Testing the textbook uncertainty estimate for a Coulomb-plus-quadratic potential in three dimensions

(a) A particle in three dimensions has H = −∇² + V with V = r² − 16/r (ħ²/2m = 1). E₀ is its lowest energy. The kinetic energy here is at least (9/4)/⟨r²⟩. Let C be the minimum over s > 0 of F = 9/(4s²) + V(s). Prove or refute the claim E₀ ≥ C.
(b) E₀ is its lowest energy with angular momentum ℓ = 1. The kinetic energy here is at least (25/4)/⟨r²⟩. Let C be the minimum over s > 0 of F = 25/(4s²) + V(s). The rest is as in (a).
(c) E₀ is its lowest energy with angular momentum ℓ = 2. The kinetic energy here is at least (49/4)/⟨r²⟩. Let C be the minimum over s > 0 of F = 49/(4s²) + V(s). The rest is as in (a).

Bounds, including those on C, are rounded outwards (lower ones down, upper ones up). Gaps and percentages come from the rounded numbers as printed.

(a) The ground state has no node, so work among radial states. Here ∇²ψ = ψ″ + 2ψ′/r, with weight r².

Jensen's inequality would settle it if V were convex in r², but −16/r is concave in it. Here F = s² − 16/s + 9/(4s²), and
  s²(F + 57/2) = s⁴ + 57s²/2 − 16s + 9/4 = (256/9)(s − 9/32)² + s⁴ + s²/18 ≥ 0
while F(1/4) = 1/16 − 64 + 36 = −447/16 = −27.9375. So C is at most that, and at least −57/2 = −28.5.

The state ψ = e^(−ar) has ⟨rⁿ⁺¹⟩/⟨rⁿ⟩ = (n + 3)/(2a), and kinetic energy a². So ⟨H⟩ = a² + 3/a² − 16a, which has a minimum near a = 8.01, and a = 8 gives E₀ ≤ 64 + 3/64 − 128 = −4093/64 < −63.9531. That is less than C, so the claim is false.

A valid lower bound. For real W(r), integrating ‖ψ′ + Wψ‖² by parts gives H = A†A + U, with A = d/dr + W and U = V + div W − W², where div W = W′ + 2W/r (it is enough to treat ψ that vanish near r = 0). As A†A ≥ 0, E₀ ≥ inf U, and a number lies under U if the difference can be written with no negative term. With W = br + a, U = (1 − b²)r² − 2abr + 3b − a² + (2a − 16)/r, and inf U is largest near a = 8.00 and b = 0.0234. For W = r/40 + 8,
  div W = 3/40 + 16/r and W² = r²/1600 + 2r/5 + 64
  U = 1599r²/1600 − 2r/5 − 2557/40
  U + 1919/30 = 1599r²/1600 − 2r/5 + 1/24 = (24/25)(r − 5/24)² + 63r²/1600 ≥ 0
so E₀ ≥ −1919/30 > −63.9667.

So −63.9667 ≤ E₀ ≤ −63.9531, a gap of 0.021% of the kinetic energy (64.1). Numerically (uncertified) E₀ ≈ −63.95319. On the same scale the lower bound misses it by 0.021%, and the upper by 0.00014%. C ≈ −28.36556 lies above the numerical E₀ by 56% of that scale.

(b) Writing ψ = rYf(r), with Y a spherical harmonic, makes f a radial function in 5 dimensions, with ∇²f = f″ + 4f′/r and weight r⁴.

Jensen's inequality would settle it if V were convex in r², but −16/r is concave in it. Here F = s² − 16/s + 25/(4s²), and
  s²(F + 29/3) = s⁴ + 29s²/3 − 16s + 25/4 = (s² − 1/2)² + (32/3)(s − 3/4)² ≥ 0
while F(2/3) = 4/9 − 24 + 225/16 = −1367/144 < −9.493. So C is at most that, and at least −29/3 > −9.667.

The state f = e^(−ar) has ⟨rⁿ⁺¹⟩/⟨rⁿ⟩ = (n + 5)/(2a), and kinetic energy a². So ⟨H⟩ = a² + 15/(2a²) − 8a, which has a minimum near a = 4.11, and a = 4 gives E₀ ≤ 16 + 15/32 − 32 = −497/32 < −15.531. That is less than C, so the claim is false.

A valid lower bound. For real W(r), integrating ‖f′ + Wf‖² by parts gives H = A†A + U, with A = d/dr + W and U = V + div W − W², where div W = W′ + 4W/r (it is enough to treat f that vanish near r = 0). With W = br + a, U = (1 − b²)r² − 2abr + 5b − a² + (4a − 16)/r, and inf U is largest near a = 4.00 and b = 0.149. For W = r/6 + 4,
  div W = 5/6 + 16/r and W² = r²/36 + 4r/3 + 16
  U = 35r²/36 − 4r/3 − 91/6
  U + 125/8 = 35r²/36 − 4r/3 + 11/24 = (35/36)(r − 24/35)² + 1/840 ≥ 0
so E₀ ≥ −125/8 = −15.625.

So −15.625 ≤ E₀ ≤ −15.531, a gap of 0.56% of the kinetic energy (16.9). Numerically (uncertified) E₀ ≈ −15.5489. On the same scale the lower bound misses it by 0.45%, and the upper by 0.11%. C ≈ −9.6608 lies above the numerical E₀ by 35% of that scale.

(c) Writing ψ = r²Yf(r), with Y a spherical harmonic, makes f a radial function in 7 dimensions, with ∇²f = f″ + 6f′/r and weight r⁶.

Jensen's inequality would settle it if V were convex in r², but −16/r is concave in it. Here F = s² − 16/s + 49/(4s²), and
  s²(F + 17/5) = s⁴ + 17s²/5 − 16s + 49/4 = (s² − 3/2)² + (32/5)(s − 5/4)² ≥ 0
while F(4/3) = 16/9 − 12 + 441/64 = −1919/576 < −3.331. So C is at most that, and at least −17/5 = −3.4.

The state f = e^(−ar) has ⟨rⁿ⁺¹⟩/⟨rⁿ⟩ = (n + 7)/(2a), and kinetic energy a². So ⟨H⟩ = a² + 14/a² − 16a/3, which has a minimum near a = 3.13, and a = 3 gives E₀ ≤ 9 + 14/9 − 16 = −49/9 < −5.444. That is less than C, so the claim is false.

A valid lower bound. For real W(r), integrating ‖f′ + Wf‖² by parts gives H = A†A + U, with A = d/dr + W and U = V + div W − W², where div W = W′ + 6W/r (it is enough to treat f that vanish near r = 0). With W = kr + b + a/r, U = (1 − k²)r² − 2bkr − 2ak − b² + 7k + (−2ab + 6b − 16)/r + (5a − a²)/r², and inf U is largest near a = 0.0891, b = 2.38 and k = 0.559. For W = 9r/16 + 19/8 + 3/(32r),
  div W = 63/16 + 57/(4r) + 15/(32r²) and W² = 81r²/256 + 171r/64 + 1471/256 + 57/(128r) + 9/(1024r²)
  U = 175r²/256 − 171r/64 − 463/256 − 281/(128r) + 471/(1024r²)
  r²(U + 111/20) = 175r⁴/256 − 171r³/64 + 4789r²/1280 − 281r/128 + 471/1024 = (r − 3/5)²[(175/256)(r − 237/175)² + 18421/940800] + (1/11760)(r − 171/40)² ≥ 0
so E₀ ≥ −111/20 = −5.55.

So −5.550 ≤ E₀ ≤ −5.444, a gap of 1.1% of the kinetic energy (9.63). Numerically (uncertified) E₀ ≈ −5.5185. On the same scale the lower bound misses it by 0.33%, and the upper by 0.77%. C ≈ −3.3987 lies above the numerical E₀ by 22% of that scale.